The scattering parameter of the logarithmic potential in the d wave, bounded by its Born series

In the continuum in three dimensions, H = −∇² + g v(r) (ħ = 1, mass ½), with v(r) = −ln r for r < 1 and v = 0 beyond. At zero energy and ℓ = 2 the radial function R approaches r² − a/r³. How tightly do N Born terms confine a at g = 300 and g = −50, and what changes with ℓ = 3?

Bounds are rounded outwards (lower ones down, upper ones up), as is the limit on the eigenvalues x, but coefficients in formulas go to the nearest. Percentages, except shares of μ, come from the printed numbers.

Expand R/r² = Σ(−g)ⁿfₙ from the free solution f₀ = 1. Later orders are bounded and solve −fₙ₊₁″ − 6fₙ₊₁′/r = v fₙ with fₙ₊₁′(1) = −5fₙ₊₁(1). Then a = m₀g − m₁g² + m₂g³ − …, with mₙ = fₙ₊₁(1).

v f₀ = −ln(r)
f₁ = 1/20 − 9r²/196 + r² ln(r)/14
m₀ = 1/245 ≈ 0.004081633
v f₁ = −ln(r)/20 + 9r² ln(r)/196 − r² ln²(r)/14
f₂ = 29/19600 − 9r²/3920 + r² ln(r)/280 + 31r⁴/35721 − 43r⁴ ln(r)/15876 + r⁴ ln²(r)/504
m₁ = 46/893025 ≈ 0.00005151032
m₂ ≈ 8.216195×10⁻⁷, m₃ ≈ 1.419378×10⁻⁸, m₄ ≈ 2.531524×10⁻¹⁰, m₅ ≈ 4.577692×10⁻¹², m₆ ≈ 8.329143×10⁻¹⁴

These are moments of a positive measure μ on the eigenvalues x of the Birman–Schwinger kernel K = √v (−∇²)⁻¹ √v, and a = ∫ g dμ/(1 + gx). Here Tr K = 1/20 = 0.05 and Tr K³ = 373/53581500 ≈ 6.9614×10⁻⁶, which exceeds each x³, so 0 < x < 1/52. For g > −52, Jensen's inequality for dμ shows that (g/245)/(1 + 46g/3645) is below a for repulsion and above it for attraction. For x dμ it gives a ≤ g/245 − (46g²/893025)/(1 + 0.0159506g). For (1 − 52x)dμ, whose mean is (m₁ − 52m₂)/(m₀ − 52m₁) ≈ 0.00626194, it gives a ≥ 0.00208057g/(1 + 0.00626194g) + 0.00200106g/(1 + g/52). With m₀m₂ − m₁² ≈ 7.0024×10⁻¹⁰, m₀m₃ − m₁m₂ ≈ 1.5612×10⁻¹¹ and m₁m₃ − m₂² ≈ 5.6068×10⁻¹⁴, the two-point Gauss rule sharpens the first formula to (g/245 + 0.0000394906g²)/(1 + 0.0222952g + 0.0000800696g²). Decimals are shown rounded, while these formulas, the Born sums and the bounds use unrounded ones. The tables use such rules for N moments, fixing nodes at the ends of the range as needed (Radau, Lobatto), and gaps are relative to a as found by direct integration.

At g = 300 the series diverges, its radius being below m₀/m₁ ≈ 79.24:
N | Born sum | lower | upper | gap
1 | 1.224 | 0.180 | 1.225 | 313%
2 | −3.411 | 0.255 | 0.540 | 85%
3 | 18.77 | 0.305 | 0.424 | 36%
4 | −96.20 | 0.320 | 0.365 | 13%
5 | 519.0 | 0.3262 | 0.3424 | 4.9%
6 | −2818 | 0.3323 | 0.3393 | 2.1%
7 | 15400 | 0.33279 | 0.33442 | 0.49%
Direct integration (uncertified) gives 0.33380, so the upper bound has 69% of the slack at N = 4. The hard sphere's a ≤ 1 beats the upper bound up to N = 1.

At g = −50 the sector has no bound state, since 50 < 52:
N | Born sum | lower | upper | gap
1 | −0.2041 | −5.31 | −0.20 | 356%
2 | −0.3329 | −3.56 | −0.55 | 210%
3 | −0.4356 | −2.76 | −0.84 | 134%
4 | −0.5243 | −2.51 | −1.23 | 89%
5 | −0.6034 | −2.22 | −1.379 | 59%
6 | −0.6749 | −1.90 | −1.4276 | 33%
7 | −0.7400 | −1.55 | −1.43331 | 8.1%
Direct integration (uncertified) gives −1.43422, so the four-term sum misses by 63% and the Gauss rule by 14%.

With ℓ = 3, R approaches r³ − a/r⁴, R/r³ = Σ(−g)ⁿfₙ, f₀ = 1 and −fₙ₊₁″ − 8fₙ₊₁′/r = v fₙ with fₙ₊₁′(1) = −7fₙ₊₁(1):
v f₀ = −ln(r)
f₁ = 1/28 − 11r²/324 + r² ln(r)/18
m₀ = 1/567 ≈ 0.001763668
v f₁ = −ln(r)/28 + 11r² ln(r)/324 − r² ln²(r)/18
f₂ = 23/31752 − 11r²/9072 + r² ln(r)/504 + 287r⁴/574992 − 16r⁴ ln(r)/9801 + r⁴ ln²(r)/792
m₁ = 58/5282739 ≈ 0.00001097915
m₂ ≈ 9.219157×10⁻⁸, m₃ ≈ 8.687609×10⁻¹⁰
Now Tr K = 1/28 ≈ 0.035714 and Tr K² = 11/63504 ≈ 0.00017322, so 0 < x < 1/75. For g > −75, 0.00139137g/(1 + 0.00432317g) + 0.000372303g/(1 + g/75) ≤ a ≤ g/567 − (58g²/5282739)/(1 + 0.00839697g). At g = 300 that is 0.204 ≤ a ≤ 0.249, around the integrated 0.2213, a gap of 20% instead of 36%. The Gauss rule (g/567 + 0.0000108298g²)/(1 + 0.0123657g + 0.0000247060g²) gives a ≥ 0.2168. Numerically, the largest x is 1/95.40 instead of 1/54.67, and its share of μ 38% instead of 54%.